Two-electron density-matrix bounds for H₂Se⁺, (7e, 6o)

The model geometry is C2v, with these bond lengths in Å: each Se–H 1.49. Angle: H1–Se–H2 92°. H is the Coulomb Hamiltonian of 7 electrons in the 6 natural orbitals of a ²B₁ CASSCF/cc-pVTZ solution, with 14 inner orbitals (7 a₁, 1 a₂, 3 b₁, 3 b₂) kept full. This finite model is defined by its integrals in double precision, and its lower bounds say nothing about the continuum.

Orbitals (C2v labels; main atomic weights):
1 (a₁): Se 4s
2 (a₁): σ(Se–H); Se 4p 66%, H 1s 32%
3 (b₂): σ(Se–H); Se 4p 53%, H 1s 44%
4 (b₁): Se 4pπ
5 (b₂): σ*(Se–H); H 1s 51%, Se 4p 45%
6 (a₁): σ*(Se–H); H 1s 51%, Se 4p 29%

The determinant Φ with occupations |222100⟩ and unpaired spins up lies at −2400.7209 hartree. E is H's lowest doublet eigenvalue, in millihartree (mEh) from there, and −E will be called the correlation energy. How closely does each positivity condition bound E, and what does it forbid?

Energy bounds are rounded outwards (lower ones down, upper ones up). The gaps and percentages that follow come from the printed numbers, and are rounded down where marked ≥.

⟨H⟩ is linear in the one- and two-electron density matrices (the moments), so its minimum under conditions that every state obeys is a lower bound, here certified in interval arithmetic. The minimizing moments are called the optimum. With annihilators a, occupations n = a†a and their total N, ⟨B†B⟩ ≥ 0 for any linear combination B of monomials aa (D), a†a† (Q) or a†a (G). For aaa (T1) or a†aa (T2), the three-electron terms cancel in ⟨B†B + BB†⟩ ≥ 0. With S_z = S = 1/2, the sum rules are ⟨X(N↑ − 4)⟩ = ⟨X(N↓ − 3)⟩ = ⟨XS₊⟩ = 0 for X = 1 or a†a. They fix 6 ↑↑, 12 ↑↓ and 3 ↓↓ electron pairs, and 1, 6 and 3 hole pairs. The 314 distinct moments fill blocks of these sizes.
operators | A₁ | A₂ | B₁ | B₂
D, Q, ΔS_z = 0 | 14 | 4 | 6 | 12
D, Q, ΔS_z = ±1 | 4 | 2 | 3 | 6
G, ΔS_z = 0 | 28 | 8 | 12 | 24
G, ΔS_z = ±1 | 14 | 4 | 6 | 12
T1, ΔS_z = ±1/2 | 27 | 18 | 17 | 28
T1, ΔS_z = ±3/2 | 4 | 6 | 4 | 6
T2, ΔS_z = ±1/2 | 99 | 54 | 57 | 96
T2, ΔS_z = ±3/2 | 27 | 18 | 17 | 28

H couples Φ by V = 124 mEh to a function with occupations |211111⟩ that lies Δ = 1268 above it, so those two alone reach about Δ/2 − √(V² + Δ²/4) = −12. Full CI (49 ²B₁ functions) gives a state Ψ with the leading weights |222100⟩ 0.963, |211111⟩ 0.013, |220120⟩ 0.0070, |202120⟩ 0.0036, |202102⟩ 0.0032, |220102⟩ 0.0028 and occupations 1.994, 1.972, 1.965, 1.000, 0.039, 0.030. Ψ proves E ≤ −41.2882 and is numerically exact, so a lower bound's gap to that is its own slack. Among cheaper upper bounds, CISD (27 functions) gives −40.55 and CISDT (44 functions) gives −40.75, with excitations counted by orbital occupations.

In the ladder, Pauli caps each spin orbital at one electron. An eigenvalue is the least value of a condition's mean square over B with coefficients of norm 1, and the last column has those below −10⁻⁵ of the next two conditions, at each optimum.
conditions | E ≥ | gap | gap over −E | seconds | eigenvalues
D | −2449 | 2407.7118 | 5831% | 0.04 | Q −2.3, G −8.1
D+Pauli | −1518 | 1476.7118 | 3577% | 0.04 | Q −1.0, G −4.4
DQ | −68.0 | 26.7118 | 65% | 0.05 | G −0.090, T1 −0.039
DG | −50.56 | 9.2718 | 22% | 0.07 | Q −0.028, T1 −0.027
DQG | −43.84 | 2.5518 | 6.2% | 0.08 | T1 −0.0030, T2 −0.0049
DQG+T1 | −42.102 | 0.8138 | 2.0% | 0.2 | T2 −0.0017
DQG+T2 | −41.2960 | 0.0078 | 0.019% | 0.8 | –
DQG+T1+T2 | −41.2957 | 0.0075 | 0.018% | 0.9 | –

D alone lets orbital 3 [σ(Se–H)] hold 3.15 electrons, and Pauli closes 39% of the D gap.

The D+Pauli optimum violates Q, for example on orbitals 1 [Se 4s] and 5 [σ*(Se–H)]. For B = a†₁↑a†₅↑, B†B = (1−n₁↑)(1−n₅↑) = 1 − n₁↑ − n₅↑ + n₁↑n₅↑ has the mean 0.001 in Ψ, but −0.957 in that optimum. In all, Q closes 98% of the D+Pauli gap. Imposing this inequality alone gives E ≥ −1463, or 3.8% of the gain from Q. All of Q on these 2 orbitals gives E ≥ −1386, or 9.1% of that gain.

The DQ optimum violates G, for example on orbitals 5, 6 [σ*(Se–H)]. Take B₁ = a†₆↑a₅↓ and B₂ = a†₅↑a₆↓.
rounded mean of | Ψ | DQ
B₁†B₁ = n₅↓(1−n₆↑) = n₅↓ − n₅↓n₆↑ | 0.012 | 0.000
B₂†B₂ = (1−n₅↑)n₆↓ = n₆↓ − n₅↑n₆↓ | 0.007 | −0.005
B₁†B₂ = a†₅↓a₆↑a†₅↑a₆↓ = −a†₅↑a†₅↓a₆↓a₆↑ | −0.008 | −0.019
The last column's −0.005 for B₂ is already impossible, and the cross term makes it worse. For B = B₁ + B₂, ⟨B†B⟩ = 0.000 − 0.005 − 2×0.019 = −0.043, against 0.003 in Ψ. In all, G closes 90% of the DQ gap. Imposing this 2×2 block alone gives E ≥ −64.8, or 13% of the gain from G. All of G on these 2 orbitals gives E ≥ −59.69, or 34% of that gain.

The DG optimum violates Q, for example on orbitals 3 [σ(Se–H)] and 5 [σ*(Se–H)]. Take B₁ = a†₅↑a†₅↓ and B₂ = a†₃↑a†₃↓.
rounded mean of | Ψ | DG
B₁†B₁ = (1−n₅↑)(1−n₅↓) = 1 − n₅↑ − n₅↓ + n₅↑n₅↓ | 0.973 | 0.971
B₂†B₂ = (1−n₃↑)(1−n₃↓) = 1 − n₃↑ − n₃↓ + n₃↑n₃↓ | 0.010 | 0.004
B₁†B₂ = a₅↓a₅↑a†₃↑a†₃↓ = a†₃↑a†₃↓a₅↓a₅↑ | −0.083 | −0.097
In the last column the cross term's size exceeds the Cauchy–Schwarz limit √(0.971×0.004) = 0.062. For B = B₁ + 7B₂, ⟨B†B⟩ = 0.971 + 49×0.004 − 14×0.097 = −0.191, against 0.301 in Ψ. In all, Q closes 72% of the DG gap. Imposing this 2×2 block alone gives E ≥ −50.46, or 1.5% of the gain from Q. All of Q on these 2 orbitals gives E ≥ −50.45, or 1.6% of that gain.

The DQG optimum violates T1, for example on orbitals 2 [σ(Se–H)] and 4 [Se 4pπ]. For B = a₄↓a₄↑a₂↓ (braces are anticommutators), {B†, B} = n₂↓n₄↑n₄↓ + (1−n₂↓)(1−n₄↑)(1−n₄↓) = 1 − n₂↓ − n₄↑ − n₄↓ + n₂↓n₄↑ + n₂↓n₄↓ + n₄↑n₄↓ has the rounded mean 0.0000 in Ψ, but −0.0015 in that optimum. In all, T1 closes 68% of the DQG gap. Imposing this inequality alone gives E ≥ −43.82, or 1.2% of the gain from T1. All of T1 on these 2 orbitals gives E ≥ −43.82, or 1.2% of that gain.

The DQG optimum violates T2, for example on orbitals 3 [σ(Se–H)] and 4 [Se 4pπ]. For B = a†₃↑a₄↓a₄↑, {B†, B} = (1−n₃↑)n₄↑n₄↓ + n₃↑(1−n₄↑)(1−n₄↓) = n₃↑ − n₃↑n₄↑ − n₃↑n₄↓ + n₄↑n₄↓ has the rounded mean 0.0000 in Ψ, but −0.0011 in that optimum. In all, T2 closes 99.7% of the DQG gap. Imposing this inequality alone gains next to nothing. All of T2 on these 2 orbitals gains next to nothing.

The DQG+T1 optimum violates T2, for example on orbitals 1 [Se 4s], 4 [Se 4pπ] and 6 [σ*(Se–H)]. Take B₁ = a†₁↑a₆↓a₄↓ and B₂ = a†₁↑a₄↓a₁↓.
rounded mean of | Ψ | DQG+T1
{B₁†, B₁} = (1−n₁↑)n₄↓n₆↓ + n₁↑(1−n₄↓)(1−n₆↓) = n₁↑ − n₁↑n₄↓ − n₁↑n₆↓ + n₄↓n₆↓ | 0.98130 | 0.98036
{B₂†, B₂} = (1−n₁↑)n₁↓n₄↓ + n₁↑(1−n₁↓)(1−n₄↓) | 0.00097 | 0.00042
{B₁†, B₂} = −[(1−n₁↑)n₄↓ − n₁↑(1−n₄↓)]a†₆↓a₁↓ = (n₁↑ − n₄↓)a†₆↓a₁↓ | 0.02163 | 0.02410
In the last column the cross term's size exceeds the Cauchy–Schwarz limit √(0.98036×0.00042) = 0.02029. For B = B₁ − 31B₂, ⟨B†B + BB†⟩ = 0.98036 + 961×0.00042 − 62×0.02410 = −0.11022, against 0.57241 in Ψ. In all, T2 closes 99.1% of the DQG+T1 gap. Imposing this 2×2 block alone gives E ≥ −42.100, or 0.2% of the gain from T2. All of T2 on these 3 orbitals gives E ≥ −42.086, or 2.0% of that gain.

The optima's moments, here and above, are uncertified. In this selection, n with no arrow counts both spins, and S is an orbital's spin.
rounded mean of | Ψ | DQG+T1+T2 | DQG+T1 | DQG | DQ
n₁ | 1.994 | 1.994 | 1.994 | 1.992 | 1.972
n₂ | 1.972 | 1.972 | 1.970 | 1.969 | 1.951
n₃ | 1.965 | 1.965 | 1.964 | 1.963 | 1.949
n₄ | 1.000 | 1.000 | 1.001 | 1.002 | 1.027
n₅ | 0.039 | 0.039 | 0.040 | 0.043 | 0.051
n₆ | 0.030 | 0.030 | 0.031 | 0.031 | 0.051
a†₅↑a†₅↓a₃↓a₃↑ | −0.083 | −0.083 | −0.084 | −0.091 | −0.118
a†₅↑a†₅↓a₂↓a₂↑ | −0.060 | −0.060 | −0.058 | −0.050 | −0.078
a†₆↑a†₆↓a₂↓a₂↑ | −0.057 | −0.057 | −0.058 | −0.062 | −0.107
S₂·S₃ | −0.010 | −0.010 | −0.009 | −0.009 | −0.021

So −41.2957 ≤ E ≤ −41.2882. CISD provably holds at least 40.55/43.84 ≥ 92.4% of the correlation energy by DQG, and 40.55/41.2957 ≥ 98.1% by DQG+T1+T2.